Casimir bounds for Fe₄Cr₄ as a triple cubane

Sites 1, 2, 7, 8 are Fe³⁺ (s = 5/2); sites 3, 4, 5, 6 are Cr³⁺ (s = 3/2). H = Σ J Sᵢ·Sⱼ over 16 bonds (model values, cm⁻¹):
J = 40 on 1–2, 7–8
J = 30 on 1–3, 1–4, 2–3, 2–4, 5–7, 5–8, 6–7, 6–8
J = 12 on 3–5, 3–6, 4–5, 4–6
J = 6 on 3–4, 5–6
Bound E₀, the lowest of its 331,776 energies, by splitting H into solvable pieces.

Bounds are rounded outwards (lower ones down, upper ones up). Gaps, the slack and its shares come from the printed numbers.

If H is a sum of pieces, E₀ is at least the sum of their lowest eigenvalues. S(A) sums the spins on the sites A, so S(A)² = Σ s(s+1) + 2Σ Sᵢ·Sⱼ. Two such spins of sizes a and b, coupled to c (written a ⊗ b → c), have S(A)·S(B) = [c(c+1) − a(a+1) − b(b+1)]/2. Images are under the 32 symmetries generated by (7 8), (5 6), (3 4), (1 2) and (1 7)(2 8)(3 5)(4 6).

Minimizing each bond, E₀ ≥ −2×40×(5/2)×(5/2 + 1) − 8×30×(3/2)×(5/2 + 1) − 2×6×(3/2)×(3/2 + 1) − 4×12×(3/2)×(3/2 + 1) = −2185. That would need S₃·S(1,2,4,5,6) = −2×5.25 − 3×3.75 = −21.75, below its minimum −15.75.

A star is a site with some of its neighbours. A linear program shares the couplings among stars:
  3 S₃·S(1,2,4,5,6) ≥ −3×(3/2)×(19/2 + 1) = −47.25; likewise S₄·S(1,2,3,5,6), S₅·S(3,4,6,7,8) and S₆·S(3,4,5,7,8)
  20 S₁·S(2,3,4) ≥ −20×(5/2)×(11/2 + 1) = −325; likewise S₂·S(1,3,4), S₇·S(5,6,8) and S₈·S(5,6,7)
  3 S₃·S(1,2,5) ≥ −3×(3/2)×(13/2 + 1) = −33.75 [8 images]
  S₃·S(1,2) ≥ −(3/2)×(5 + 1) = −9; likewise S₄·S(1,2), S₅·S(7,8) and S₆·S(7,8)
Pairs in several pieces get their full J: 2×20 = 40 on 1–2; 20 + 3×3 + 1 = 30 on 1–3; 2×3 = 6 on 3–4; 4×3 = 12 on 3–5 (and pairs equivalent by symmetry). So E₀ ≥ −4×47.25 − 4×325 − 8×33.75 − 4×9 = −1795. No weights do better: ⟨Sᵢ·Sⱼ⟩ = −7.25 on 1–2, 7–8; −4.5 on 1–3, 1–4, 2–3, 2–4, 5–7, 5–8, 6–7, 6–8; −2.25 on 3–4, 3–5, 3–6, 4–5, 4–6, 5–6 obeys all such inequalities at this energy. But it makes S(1,2,3,4)² = 25 + 2×(−7.25 − 4×4.5 − 2.25) = −30, below its minimum 0.

Adding triangles and tetrahedra:
  10 S(1,2,3,4)² ≥ 0; likewise S(5,6,7,8)²
  5 S(1,2,3)² ≥ 5×(1/2)×(3/2) = 3.75; likewise S(1,2,4)², S(5,7,8)² and S(6,7,8)²
  6 S₃·S(5,6) ≥ −6×(3/2)×(3 + 1) = −36; likewise S₄·S(5,6), S₅·S(3,4) and S₆·S(3,4)
  −14 S₃·S₄ ≥ −14×(3/2)×(3/2) = −31.5; likewise S₅·S₆
Pairs in several pieces get their full J: 20 + 2×10 = 40 on 1–2; 20 + 10 = 30 on 1–3; 20 − 14 = 6 on 3–4; 2×6 = 12 on 3–5 (and pairs equivalent by symmetry). Subtract the squares' s(s+1) terms, 80×8.75 + 60×3.75 = 925. So E₀ ≥ 4×3.75 − 4×36 − 2×31.5 − 925 = −1117. Bicliques such as S(3,4)·S(1,2,5,6) gain nothing.

S(A)², S(B)² and S(A)·S(B) commute, so mixed pieces are solvable too, bonded or not:
  6 S₃·S(1,2,5,6) + 0.75 S(1,2,5,6)² is least at 3/2 ⊗ 6 → 9/2: 6×(−10.5) + 0.75×42 = −31.5 [4 images]
  24 S(1,2)·S(3,4) + 17 S(1,2)² + 0.75 S(3,4)² is least at 2 ⊗ 3 → 1: 24×(−8) + 17×6 + 0.75×12 = −81 [2 images]
  −3 S(1,2)·S(5,6) + 1.5 S(1,2)² + 0.75 S(5,6)² is least at 3 ⊗ 3 → 6: −3×9 + 1.5×12 + 0.75×12 = 0 [2 images]
Pairs in several pieces get their full J: 34 + 3 + 2×1.5 = 40 on 1–2; 24 + 6 = 30 on 1–3; 2×1.5 − 3 = 0 on 1–5; 4×1.5 = 6 on 3–4; 2×6 = 12 on 3–5 (and pairs equivalent by symmetry). Subtract the squares' s(s+1) terms, 12×3.75 + 80×8.75 = 745. So E₀ ≥ −4×31.5 − 2×81 − 745 = −1033.

Any state's mean energy bounds E₀ from above. A collinear state with 2, 3, 4, 7 down frustrates 2–3, 2–4, 3–4, 5–6, 5–8, 6–8 and gives −2×250 − 4×112.5 − 4×27 + 2×13.5 + 4×112.5 = −581. In a coupled state Sᵢ acts as gᵢS(A) (projection theorem), with g = 1 at first. Joining A to B adds the energy K times the product S(A)·S(B), where K = Σ J gᵢgⱼ over the bonds between them:
  Align S(3,4) to 3: g = 1/2, inner bonds 6×2.25 = 13.5.
  Align S(5,6) to 3: g = 1/2, inner bonds 6×2.25 = 13.5.
  S₇ with S₈, 5/2 ⊗ 5/2 → 2: product (6 − 8.75 − 8.75)/2 = −5.75, K = 40, energy −230; g scales by 1/2 and 1/2.
  S₁ with S₂, 5/2 ⊗ 5/2 → 2: product (6 − 8.75 − 8.75)/2 = −5.75, K = 40, energy −230; g scales by 1/2 and 1/2.
  S(1,2) with S(3,4), 2 ⊗ 3 → 1: product (2 − 6 − 12)/2 = −8, K = 4×30×(1/2)×(1/2) = 30, energy −240; g scales by (6 − 8)/2 = −1 and 2.
  S(1,2,3,4) with S(7,8), 1 ⊗ 2 → 3: product (12 − 2 − 6)/2 = 2, K = 0, energy 0; g scales by (2 + 2)/12 = 1/3 and 2/3.
  S(1,2,3,4,7,8) with S(5,6), 3 ⊗ 3 → 0: product (0 − 12 − 12)/2 = −12, K = 4×12×(1/3)×(1/2) + 4×30×(1/3)×(1/2) = 28, energy −336.
So E₀ ≤ 2×13.5 − 2×230 − 240 − 336 = −1009, with S = 0.

method | certified E₀ | relative gap to −1018.2
16 bonds | ≥ −2185.0 | 115%
+ 120 stars | ≥ −1795.0 | 76%
+ 15 triangles and tetrahedra | ≥ −1117.0 | 9.7%
+ 27 bicliques | ≥ −1117.0 | 9.7%
8 pieces as above | ≥ −1033.0 | 1.5%
SDP, ⟨O†O⟩ ≥ 0 for O linear in the spins (6 moments, <0.1 s) | ≥ −1172.6 | 15%
SDP, O quadratic (53 moments, 0.1 s) | ≥ −1021.8 | 0.35%
collinear | ≤ −581.0 | 43%
coupled | ≤ −1009.0 | 0.90%
matrix-product state (5 multiplets kept, S = 0, 0.8 s) | ≤ −1018.2 | 0

Uncertified ⟨Sᵢ·Sⱼ⟩, averaged over images, in the matrix-product state (coupled state in brackets): −5.75 (−5.75) on 1–2, −1.97 (−2.00) on 1–3, 2.25 (2.25) on 3–4, −2.34 (−2.00) on 3–5. The last split's slack, −1018.2 + 1033 = 14.8, divides among its pieces by how far their means in that state (from unrounded correlations) exceed their minima:
piece | mean | minimum | share with images
24 S(1,2)·S(3,4) + 17 S(1,2)² + 0.75 S(3,4)² | −78.1 | −81 | 39%
6 S₃·S(1,2,5,6) + 0.75 S(1,2,5,6)² | −30.38 | −31.5 | 30%
−3 S(1,2)·S(5,6) + 1.5 S(1,2)² + 0.75 S(5,6)² | 2.23 | 0 | 30%
Rounding makes the shares total 99%.